A lower bound from overlapping impurity models for a 14-site piece of the square lattice in the Hubbard model

The sites, with one orbital each, lie on a square grid:

 1   2
 3   4   5   6   7
     8       9  10
    11  12  13
            14

The 16 nearest-neighbour bonds are 1–2, 3–4–5–6–7, 9–10, 11–12–13–14, 1–3, 2–4, 4–8, 6–9, 7–10, 8–11 and 9–13. The Hamiltonian is H = −t Σ hᵢⱼ + U Σ nᵢ↑nᵢ↓, where hᵢⱼ = Σσ (c†ᵢσ cⱼσ + h.c.) hops along a bond. Here t = 1 and U = 6, so energies are in units of t.

We bound E₀, the lowest energy of this finite lattice model with 13 electrons, by writing H as small impurity models plus free electrons.

Bounds are rounded outwards (lower ones down, upper ones up). Gaps and their percentages come from the printed numbers.

The one-electron levels are ±2.481, ±2.195, ±1.704, ±1.199, ±0.776, ±0.284 and 0 (twice), so 13 free electrons leave an open shell, with one in the two orbitals at 0. The best determinant found gives −6.065 and a matrix-product state of bond dimension 320 gives E₀ ≤ −7.608. The difference, 1.543, serves as the correlation energy.

Let P be the spin-summed density matrix of free electrons at a temperature τ. For τ = 2, the best of seven tried for single sites, the chemical potential is −0.33 and the occupations, each rounded from its full value, are 1.49, 1.44, 1.33, 1.21, 1.11, 0.99, 0.92 (×2), 0.85, 0.73, 0.64, 0.53, 0.44 and 0.39. In P, site i is tied to just one other orbital, its bath fᵢ ∝ Σ Pᵢⱼcⱼ over j ≠ i. Since 6n↑n↓ = 3(n − 1)² + 3(n − 1), we take from H, for each site, the two-orbital piece 3(nᵢ − 1)² − vΣσ(c†ᵢσfᵢσ + h.c.) + a(nᵢ − 1) + b(Σσ f†ᵢσfᵢσ − 1), with fᵢ normalized. What remains has no interaction, and the lowest energies of all the parts add up to a lower bound, although the fᵢ overlap. A piece's lowest energy is taken over all electron numbers. Below, fᵢ is row i of 100P, rounded and without its smallest entries, for the first of the equivalent sites; v, a and b are tuned; and the slack is the piece's mean in the symmetry-averaged trial state less its bound.

sites | fᵢ ∝ | v | a | b | energy ≥ | slack
1 | 23c₂ + 23c₃ | 0.7 | 0.95 | 0.1 | −0.5802 | 0.195
2, 3 | 23c₁ + 22c₄ | 0.62 | 0.94 | 0.05 | −0.4738 | 0.213
4 | 23c₅ + 23c₈ + 22c₂ + 22c₃ | 1.07 | 0.94 | 0.01 | −1.1591 | 0.425
5 | 23c₄ + 23c₆ | 0.63 | 0.92 | 0.01 | −0.4884 | 0.218
6 | 23c₅ + 23c₇ + 22c₉ | 0.89 | 0.94 | 0.06 | −0.8647 | 0.294
7 | 23c₆ + 23c₁₀ | 0.62 | 0.92 | 0.11 | −0.4689 | 0.190
8 | 23c₄ + 23c₁₁ | 0.64 | 0.94 | 0 | −0.5039 | 0.301
9 | 23c₁₀ + 23c₁₃ + 22c₆ | 0.76 | 0.95 | 0.02 | −0.6723 | 0.283
10 | 23c₇ + 23c₉ | 0.72 | 0.91 | 0.07 | −0.6078 | 0.206
11 | 23c₈ + 23c₁₂ | 0.77 | 0.94 | 0 | −0.6878 | 0.230
12 | 23c₁₁ + 23c₁₃ | 0.64 | 0.94 | 0 | −0.5039 | 0.282
13 | 23c₉ + 23c₁₂ + 23c₁₄ | 0.94 | 0.76 | 0 | −0.9335 | 0.299
14 | 23c₁₃ | 0.45 | 0.94 | 0.18 | −0.2671 | 0.119

The 14 pieces add up to at least −8.6852. H's one-body matrix less theirs has eigenvalues e = −1.166, −1.152, −0.959, −0.955, −0.947, −0.946, −0.943, −0.941, −0.940, −0.939, −0.937, −0.936, −0.931 and −0.899, and the remainder is Σ e(n − 1) over those orbitals, plus (U/2)(13 − 14) = −3. With 13 electrons Σ e(n − 1) is at least 0.398, so E₀ ≥ −3 + 0.398 − 8.6852 = −11.2872. The 14 pieces' slacks add up to 3.468, which is 94% of the 3.6792 between this and the upper bound.

With P unrounded, τ sets how far the baths reach. A piece can also be a bond with its baths (orthogonalized to it and each other), any one-body terms and tuned shares of U. Each bound is found and verified in about 0.2 s for sites and 1.4 s for bonds, and gaps are shares of the correlation energy.

τ | neighbours' share of Σ Pᵢⱼ², i ≠ j | E₀ ≥ from 14 sites | gap | E₀ ≥ from 16 bonds | gap
0.1 | 84% | −13.308 | 369% | −11.027 | 222%
0.2 | 88% | −12.797 | 336% | −10.702 | 201%
0.3 | 92% | −12.368 | 308% | −10.384 | 180%
0.5 | 96% | −11.779 | 270% | −9.871 | 147%
0.7 | 98% | −11.458 | 250% | −9.532 | 125%
1 | 99% | −11.243 | 236% | −9.264 | 107%
2 | 99.9% | −11.150 | 230% | −9.254 | 107%

Without baths, the bounds and gaps are −17.279 (627%) for sites, −13.934 (410%) for bonds, −11.264 (237%) for triples and −9.287 (109%) for connected sets of four. At best, −9.254 ≤ E₀ ≤ −7.608. At other U, the best of those temperatures give:

U | best determinant | E₀ ≤ | τ | E₀ ≥ from sites | gap | τ | E₀ ≥ from bonds | gap
0.5 | −15.804 | −15.862 | 0.1 | −16.241 | 653% | 0.1 | −16.029 | 288%
1 | −14.340 | −14.574 | 0.2 | −15.509 | 400% | 0.5 | −15.006 | 185%
2 | −11.637 | −12.356 | 0.5 | −14.330 | 275% | 1 | −13.239 | 123%
4 | −7.939 | −9.393 | 1 | −12.474 | 212% | 1 | −10.690 | 89%
8 | −4.994 | −6.486 | 2 | −10.263 | 253% | 2 | −8.303 | 122%